Spin conditions in density-matrix bounds: MgS⁺, (5e, 7o)

The bond length is set to 2.29 Å. H is the Coulomb Hamiltonian of 5 electrons in the 7 natural orbitals of a CASSCF/cc-pVDZ solution, averaged equally over ²B₁ and ⁴A₂, with 11 inner orbitals (7 a₁, 2 b₁, 2 b₂) kept full. This finite model is defined by its integrals in double precision, and its lower bounds say nothing about the continuum.

Orbitals (C2v labels; main atomic weights; outer means beyond the valence shells):
1 (a₁): σ; S 3p 73%, S 3s 13%
2 (b₂), 3 (b₁): S 3pπ
4 (a₁): σ*; Mg 3s 77%, S 3p 16%
5 (b₂): outer π
6 (a₁): outer S dσ
7 (b₁): outer S dπ

The determinant Φ with occupations |2210000⟩ and unpaired spins up lies at −596.8722 hartree. E is H's lowest doublet eigenvalue, in millihartree (mEh) from there, and −E will be called the correlation energy. How much does each way of imposing the spin tighten the lower bound, and can the bounds order the doublet and the quartet of this H?

Energy bounds are rounded outwards (lower ones down, upper ones up). The gaps and percentages that follow come from the printed numbers.

⟨H⟩ is linear in the one- and two-electron density matrices (the moments), so its minimum under conditions that every state obeys is a lower bound, here certified in interval arithmetic. The minimizing moments are called the optimum. With annihilators a, occupations n = a†a and their total N, ⟨B†B⟩ ≥ 0 for any linear combination B of monomials aa (D), a†a† (Q) or a†a (G). For aaa (T1) or a†aa (T2), the three-electron terms cancel in ⟨B†B + BB†⟩ ≥ 0. T2′ is ⟨B†B + CC†⟩ ≥ 0, where C is of type a†aa and B adds single annihilators to it.

Full CI (124 ²B₁ functions) gives a state Ψ with the leading weights |2210000⟩ 0.936, |1211000⟩ 0.026, |0212000⟩ 0.010, |1111100⟩ 0.0040, |1110110⟩ 0.0039, |2010200⟩ 0.0025 and occupations 1.923, 1.981, 0.995, 0.055, 0.021, 0.014, 0.011. Another doublet lies only about 5.1 mEh higher, so an optimum may resemble a mixture of states more than Ψ. Ψ proves E ≤ −50.118 and is numerically exact, so a lower bound's gap to that is its own slack. The lowest quartet (⁴A₂, led by |2111000⟩ 0.948, |1112000⟩ 0.031) is at most −7.987 and the lowest sextet (⁶B₁, led by |1111100⟩ 0.989, |1101101⟩ 0.0045) is at most 492.7.

With only ⟨X(N − 5)⟩ = 0, for X = 1 or a†a, every spin is admitted. ⟨X(S_z − 1/2)⟩ = 0 admits every S ≥ 1/2. ⟨S²⟩ = 3/4 can also be put on spin-averaged moments. One can also fix ⟨S²⟩ together with any S_z of the doublet. In the top component, S_z = 1/2, which is Ψ's and has 3 ↑ and 2 ↓ electrons, ⟨S₋S₊⟩ = 3/4 − 1/2×3/2 = 0, so ⟨XS₊⟩ = 0 as well.

Lower bounds on E, with gaps over the correlation energy (– was not run):
imposed | moments | DQG | DQG+T1 | DQG+T1+T2′ | seconds | ⟨S²⟩ at DQG
no spin | 209 | −60.87 (21%) | −58.61 (17%) | −50.723 (1.2%) | 0.1/0.2/1.0 | 0.84
S², averaged | 209 | −60.30 (20%) | −58.61 (17%) | −50.540 (0.84%) | 0.1/0.2/1.1 | 0.75
S_z = 1/2 alone | 503 | −57.53 (15%) | −54.63 (9.0%) | – | 0.4/0.8 | 0.84
S², S_z = 1/2, S₊ | 503 | −56.05 (12%) | −54.12 (8.0%) | −50.237 (0.24%) | 0.4/0.8/5.8 | 0.75

The top component closes 42% of the averaged DQG gap.

With S_z = 1/2 alone, the DQG optimum breaks ⟨XS₊⟩ = 0 for X = a†₃↓a₃↑.
term of XS₊ | Ψ | that optimum
a†₁↑a†₃↓a₃↑a₁↓ | 0.004 | 0.011
a†₂↑a†₃↓a₃↑a₂↓ | 0.000 | 0.016
n₃↓ − n₃↑n₃↓ | 0.004 | 0.024
a†₃↓a†₄↑a₄↓a₃↑ | −0.009 | −0.008
a†₃↓a†₅↑a₅↓a₃↑ | 0.000 | 0.000
a†₃↓a†₆↑a₆↓a₃↑ | 0.000 | 0.000
a†₃↓a†₇↑a₇↓a₃↑ | 0.000 | −0.001
sum | −0.001 (0 before rounding) | 0.042

Even in the top component, the DQG optimum violates T1, for example on orbitals 2, 3 [S 3pπ], 5 [outer π] and 7 [outer S dπ]. Take B₁ = a₇↑a₅↓a₃↓ and B₂ = a₃↓a₃↑a₂↓ (braces are anticommutators).
rounded mean of | Ψ | DQG
{B₁†, B₁} = n₃↓n₅↓n₇↑ + (1−n₃↓)(1−n₅↓)(1−n₇↑) = 1 − n₃↓ − n₅↓ − n₇↑ + n₃↓n₅↓ + n₃↓n₇↑ + n₅↓n₇↑ | 0.978 | 0.855
{B₂†, B₂} = n₂↓n₃↑n₃↓ + (1−n₂↓)(1−n₃↑)(1−n₃↓) | 0.002 | 0.000
{B₁†, B₂} = [n₃↓ + (1−n₃↓)]a†₅↓a†₇↑a₃↑a₂↓ = a†₅↓a†₇↑a₃↑a₂↓ | 0.034 | 0.055
In the last column B₂ has a mean square of about zero, which by Cauchy–Schwarz leaves no room for such a cross term. For B = B₁ − 10B₂, ⟨B†B + BB†⟩ = 0.855 + 100×0.000 − 20×0.055 = −0.245, against 0.498 in Ψ. Alone, this 2×2 block gives E ≥ −55.99, closing 1.0% of the gap.

There too, the DQG optimum violates T2, for example on orbitals 2, 3 [S 3pπ] and 4 [σ*]. For B = a†₄↑a₃↓a₂↓, {B†, B} = n₂↓n₃↓(1−n₄↑) + (1−n₂↓)(1−n₃↓)n₄↑ = n₄↑ + n₂↓n₃↓ − n₂↓n₄↑ − n₃↓n₄↑ has the mean 0.003 in Ψ, but −0.004 in that optimum. Alone, this inequality gives E ≥ −55.97, closing 1.3% of the gap.

With averaged moments, the DQG optimum violates T1, for example on orbitals 3 [S 3pπ] and 7 [outer S dπ]. For B = a₇↑a₃↓a₃↑, {B†, B} = n₃↑n₃↓n₇↑ + (1−n₃↑)(1−n₃↓)(1−n₇↑) = 1 − n₃↑ − n₃↓ − n₇↑ + n₃↑n₃↓ + n₃↑n₇↑ + n₃↓n₇↑ has the mean 0.003 in the averaged Ψ, but −0.004 in that optimum.

The quartet is bounded with averaged moments and ⟨S²⟩ = 15/4. With the top component's bounds and the two trial energies, that encloses its height above the doublet.
conditions | quartet ≥ | at least | at most
DQG | −16.59 | −16.59 − (−50.118) = 33.528 | −7.987 − (−56.05) = 48.063
DQG+T1 | −13.00 | −13.00 − (−50.118) = 37.118 | −7.987 − (−54.12) = 46.133
DQG+T1+T2′ | −8.876 | −8.876 − (−50.118) = 41.242 | −7.987 − (−50.237) = 42.250
DQG proves that the doublet is the lower of the two in these orbitals, and the last rung pins the splitting to a width of 1.008, or 2.4% of the trial energies' difference.